Casimir bounds for Mn₂Fe₂ as a triangle with a dangling site

Sites 1, 2 are Mn³⁺ (s = 2); sites 3, 4 are Fe³⁺ (s = 5/2). H = Σ J Sᵢ·Sⱼ over 4 bonds (model values, cm⁻¹):
J = 30 on 3–4
J = 20 on 1–3, 2–3
J = 12 on 1–2
Bound E₀, the lowest of its 900 energies, by splitting H into solvable pieces.

Bounds are rounded outwards (lower ones down, upper ones up). Gaps, the slack and its shares come from the printed numbers.

If H is a sum of pieces, E₀ is at least the sum of their lowest eigenvalues. S(A) sums the spins on the sites A, so S(A)² = Σ s(s+1) + 2Σ Sᵢ·Sⱼ. Two such spins of sizes a and b, coupled to c (written a ⊗ b → c), have S(A)·S(B) = [c(c+1) − a(a+1) − b(b+1)]/2. Images are under (1 2).

Minimizing each bond, E₀ ≥ −12×2×(2 + 1) − 2×20×2×(5/2 + 1) − 30×(5/2)×(5/2 + 1) = −614.5. That would need S₃·S(1,2,4) = −2×7 − 8.75 = −22.75, below its minimum −18.75.

A star is a site with some of its neighbours. A linear program shares the couplings among stars:
  20 S₃·S(1,2,4) ≥ −20×(5/2)×(13/2 + 1) = −375
  12 S₁·S₂ ≥ −12×2×(2 + 1) = −72
  10 S₃·S₄ ≥ −10×(5/2)×(5/2 + 1) = −87.5
Pairs in several pieces get their full J: 20 + 10 = 30 on 3–4. So E₀ ≥ −375 − 72 − 87.5 = −534.5. No weights do better: ⟨Sᵢ·Sⱼ⟩ = −6 on 1–2; −5 on 1–3, 2–3; −8.75 on 3–4 obeys all such inequalities at this energy. But it makes S(1,2,3)² = 20.75 + 2×(−6 − 2×5) = −11.25, below its minimum 0.75.

Adding triangles:
  6 S(1,2,3)² ≥ 6×(1/2)×(3/2) = 4.5
  8 S₃·S(1,4) ≥ −8×(5/2)×(9/2 + 1) = −110; likewise S₃·S(2,4)
  14 S₃·S₄ ≥ −14×(5/2)×(5/2 + 1) = −122.5
Pairs in several pieces get their full J: 12 + 8 = 20 on 1–3; 14 + 2×8 = 30 on 3–4 (and pairs equivalent by symmetry). Subtract the squares' s(s+1) terms, 12×6 + 6×8.75 = 124.5. So E₀ ≥ 4.5 − 2×110 − 122.5 − 124.5 = −462.5.

S(A)², S(B)² and S(A)·S(B) commute, so mixed pieces are solvable too, bonded or not:
  20 S₃·S(1,2,4) + 3.7 S(1,2,4)² is least at 5/2 ⊗ 13/2 → 4: 20×(−18.75) + 3.7×48.75 = −194.625
  −7.4 S₄·S(1,2) + 2.3 S(1,2)² is least at 5/2 ⊗ 4 → 13/2: −7.4×10 + 2.3×20 = −28
  10 S₃·S₄ ≥ −10×(5/2)×(5/2 + 1) = −87.5
Pairs in several pieces get their full J: 7.4 + 4.6 = 12 on 1–2; 7.4 − 7.4 = 0 on 1–4; 20 + 10 = 30 on 3–4. Subtract the squares' s(s+1) terms, 3.7×8.75 + 12×6 = 104.375. So E₀ ≥ −194.625 − 28 − 87.5 − 104.375 = −414.5.

Any state's mean energy bounds E₀ from above. A collinear state with 3 down frustrates 1–2 and gives −187.5 − 2×100 + 48 = −339.5. In a coupled state Sᵢ acts as gᵢS(A) (projection theorem), with g = 1 at first. Joining A to B adds the energy K times the product S(A)·S(B), where K = Σ J gᵢgⱼ over the bonds between them:
  Align S(1,2,4) to 13/2: g = 4/13 for s = 2 and 5/13 for s = 5/2, inner bonds 12×4 = 48.
  S(1,2,4) with S₃, 13/2 ⊗ 5/2 → 4: product (20 − 48.75 − 8.75)/2 = −18.75, K = 2×20×(4/13) + 30×(5/13) = 310/13, energy −11625/26.
So E₀ ≤ 48 − 11625/26 = −10377/26, with S = 4.

method | certified E₀ | relative gap to −400.85
4 bonds | ≥ −614.50 | 53%
+ 6 stars | ≥ −534.50 | 33%
+ 1 triangle | ≥ −462.50 | 15%
3 pieces as above | ≥ −414.50 | 3.4%
SDP, ⟨O†O⟩ ≥ 0 for O linear in the spins (4 moments, <0.1 s) | ≥ −480.33 | 20%
SDP, O quadratic (17 moments, <0.1 s) | ≥ −402.22 | 0.34%
collinear | ≤ −339.50 | 15%
coupled | ≤ −399.11 | 0.43%
diagonalization (blocks ≤ 20, <0.1 s) | −400.86 to −400.85 | 0

Uncertified ⟨Sᵢ·Sⱼ⟩, averaged over images, in the ground state (coupled state in brackets): 4.00 (4.00) on 1–2, −5.57 (−5.77) on 1–3, −7.53 (−7.21) on 3–4. The last split's slack, −400.85 + 414.5 = 13.65, divides among its pieces by how far their means in that state (from unrounded correlations) exceed their minima:
piece | mean | minimum | share with images
10 S₃·S₄ | −75.3 | −87.5 | 89%
20 S₃·S(1,2,4) + 3.7 S(1,2,4)² | −193.72 | −194.625 | 7%
−7.4 S₄·S(1,2) + 2.3 S(1,2)² | −27.47 | −28 | 4%

Diagonalization finds S = 4 for the ground state. It puts other total spins, led by 3, above −400.51, so at least 0.34 cm⁻¹ higher.